Quantum bond vibrations in the anion of styrene, C₈H₈⁻

In a Su–Schrieffer–Heeger model without Coulomb terms, 9 π electrons in all, each of spin ½, move on 8 carbon atoms, bonded along 1–2–3–4–5–6–7–8–3. The one-electron matrix h has −t on each of the 8 bonds, and each t is the coordinate of its own untruncated oscillator, with the potential (t − 1)²/κ and the quantum ω. In units of an unstrained bond's hopping, κ = 0.8 and ω = 0.1. Enclose the ground energy E, counted from the free oscillators' zero-point energy.

Bounds are rounded outwards (lower ones down, upper ones up), and both terms of a bond's energy are rounded so as to lower it. The tables' gaps come from the printed numbers.

At t = 1, det(x + h) = (x − 1)(x + 1)(x² − 2)(x⁴ − 5x² + 2). The occupied Hückel levels are −2.136, −1.414, −1.000, −0.662, 0.662, the last singly, which give −9.762. A Lewis structure that doubles 1–2, 3–8, 4–5, at t = 1.8, gives E ≤ −3·2.8 = −8.4.

At any geometry the electrons' energy is at least −tr|X| + μ, with X = h − μ, and tr|X| ≤ tr(A + XA⁻¹X)/2 for every matrix A > 0. That is quadratic in the t's, so H lies above a set of softened harmonic oscillators. For μ = 0 and a diagonal A, each atom adds −A/2. A bond gains −ct², with c the mean of 1/A on its two atoms, and its ground energy is −c/(1 − κc) + (ω/2)(√(1 − κc) − 1).
A = 2.2, as in McClelland's bound, gives E ≥ −8·1.1 − 8(0.7143 + 0.0102) = −14.596. Better, take A = 1.7 on the one atom with one bond, 2.2 on the six atoms with two bonds and 2.6 on the one atom with three bonds:
one bond of type 1–2: c = 195/374, 1 − κc = 109/187, energy −0.8945 − 0.0119
four bonds of type 2–2: c = 5/11, 1 − κc = 7/11, energy −0.7143 − 0.0102
three bonds of type 2–3: c = 60/143, 1 − κc = 95/143, energy −0.6316 − 0.0093
So E ≥ −(1·1.7 + 6·2.2 + 1·2.6)/2 − 1·0.9064 − 4·0.7245 − 3·0.6409 = −14.4771.

From above, relaxing the bonds to t = 1 + κp, with p the bond order, moves the levels to −3.14, −2.11, −1.59, −0.97, 0.97, at an elastic cost of 2.445. From the unrounded levels, that determinant gives E ≤ −12.198, and mixing in states with one phonon and one electron–hole pair gives E ≤ −12.231 (20 ms). The tables give upper minus lower bound relative to the upper bound's gain over Hückel, here 2.469. The choice A = |X|, with μ at the Fermi level, makes the inequality exact at one geometry, but here μ lies on the half-filled level, so |X| is singular. The first two rows are worked above, and the last bound is a separate certificate with a full matrix A.
A | E ≥ | gap
a number | −14.596 | 96%
by number of bonds | −14.4771 | 91%
optimized (40 ms) | −12.569 | 14%

The optimized A leaves frequencies of 0.17, 0.36, 0.44, 0.54, 0.55, 0.68, 0.71, 0.77 times ω. Against the determinant it loses 0.371, 49% of that in the potential's minimum and 51% in zero-point energy, while the phonon admixture gains 0.033. Uncertified:
bonds | relaxed t | mean t in the lower bound
1–2 | 1.58 | 1.59
2–3 | 1.42 | 1.40
3–4, 3–8 | 1.39 | 1.40
4–5, 7–8 | 1.59 | 1.56
5–6, 6–7 | 1.47 | 1.47

one change | range of relaxed t | E ≥, optimized A | E ≤ | gap
ω = 0.03 | as above | −12.431 | −12.208 | 9.1%
ω = 0.3 | as above | −12.903 | −12.287 | 24%
ω = 0.5 | as above | −13.184 | −12.333 | 33%
ω = 1 | as above | −13.783 | −12.423 | 51%
κ = 0.1 | 1.05 to 1.07 | −10.154 | −10.071 | 27%
κ = 0.2 | 1.10 to 1.14 | −10.507 | −10.380 | 21%
κ = 0.3 | 1.15 to 1.22 | −10.854 | −10.689 | 18%
κ = 1.2 | 1.57 to 1.90 | −13.947 | −13.466 | 13%
κ = 1.5 | 1.70 to 2.14 | −14.993 | −14.393 | 13%